Testing the correlations of four spins 1/2

Let Cᵢⱼ = 4⟨Sᵢ·Sⱼ⟩, with ħ = 1. Does any state have these values?
  (a) C₁₂ = −0.4, C₁₃ = −1.9, C₁₄ = −1, C₂₃ = −0.6, C₂₄ = −1.5, C₃₄ = −0.3
  (b) C₁₂ = 0, C₁₃ = 0, C₁₄ = −1.4, C₂₃ = −1.4, C₂₄ = 0, C₃₄ = 0
  (c) C₁₂ = −0.6, C₁₃ = −1.5, C₁₄ = −0.9, C₂₃ = −0.9, C₂₄ = −1.7, C₃₄ = −0.6
  (d) C₁₂ = −1.5, C₁₃ = −0.9, C₁₄ = −0.2, C₂₃ = −0.6, C₂₄ = −0.9, C₃₄ = −1.7

(a) Each lies in a pair's range, [−3, 1]. The total spin S of a group fixes Σ Sᵢ·Sⱼ over its pairs at [S(S+1) − Σ s(s+1)]/2, and two groups with largest spins a ≥ b have a scalar product of at least −b(a + 1). So sums of C have floors, which the tables test on each group of sites.

For three sites, the sum over all pairs is at least 4·(3/4 − 3·(3/4))/2, at S = 1/2. The sum from each site in turn to the rest, such as C₁₂ + C₁₃, is at least 4·(−1/2)·2.
sites | all pairs ≥ −3 | each site with the rest ≥ −4
1 2 3 | −2.9 | −2.3, −1, −2.5
1 2 4 | −2.9 | −1.4, −1.9, −2.5
1 3 4 | −3.2 | −2.9, −2.2, −1.3
2 3 4 | −2.4 | −2.1, −0.9, −1.8

So no state has them: C₁₃ + C₁₄ + C₃₄ = −1.9 − 1 − 0.3 = −3.2 is 6.7% beyond its floor.

(b) Each lies in a pair's range, [−3, 1].

sites | all pairs ≥ −3 | each site with the rest ≥ −4
1 2 3 | −1.4 | 0, −1.4, −1.4
1 2 4 | −1.4 | −1.4, 0, −1.4
1 3 4 | −1.4 | −1.4, 0, −1.4
2 3 4 | −1.4 | −1.4, −1.4, 0

For four sites, the sum over all pairs is at least 4·(0 − 4·(3/4))/2, at S = 0. The sum from each site in turn to the rest, such as C₁₂ + C₁₃ + C₁₄, is at least 4·(−1/2)·(5/2). The three ways of splitting them into two pairs give sums such as C₁₃ + C₁₄ + C₂₃ + C₂₄, of at least 4·(−1)·2.
sites | all pairs ≥ −6 | each site with the rest ≥ −5 | two against two ≥ −8
1 2 3 4 | −2.8 | −1.4, −1.4, −1.4, −1.4 | −2.8, −2.8, 0

All pass, which alone proves nothing. They belong to the mixture of 40% ↓₁↑₂↓₃↑₄, 40% ↓₁↓₂↑₃↑₄ and 20% (1,4)(2,3), where (i,j) is a singlet and an arrow a fully polarized spin.

(c) Each lies in a pair's range, [−3, 1].

sites | all pairs ≥ −3 | each site with the rest ≥ −4
1 2 3 | −3 | −2.1, −1.5, −2.4
1 2 4 | −3.2 | −1.5, −2.3, −2.6
1 3 4 | −3 | −2.4, −2.1, −1.5
2 3 4 | −3.2 | −2.6, −1.5, −2.3

So no state has them: C₁₂ + C₁₄ + C₂₄ = −0.6 − 0.9 − 1.7 = −3.2 is 6.7% beyond its floor, and is one of two sums in this table that fail.

(d) Each lies in a pair's range, [−3, 1].

sites | all pairs ≥ −3 | each site with the rest ≥ −4
1 2 3 | −3 | −2.4, −2.1, −1.5
1 2 4 | −2.6 | −1.7, −2.4, −1.1
1 3 4 | −2.8 | −1.1, −2.6, −1.9
2 3 4 | −3.2 | −1.5, −2.3, −2.6

So no state has them: C₂₃ + C₂₄ + C₃₄ = −0.6 − 0.9 − 1.7 = −3.2 is 6.7% beyond its floor.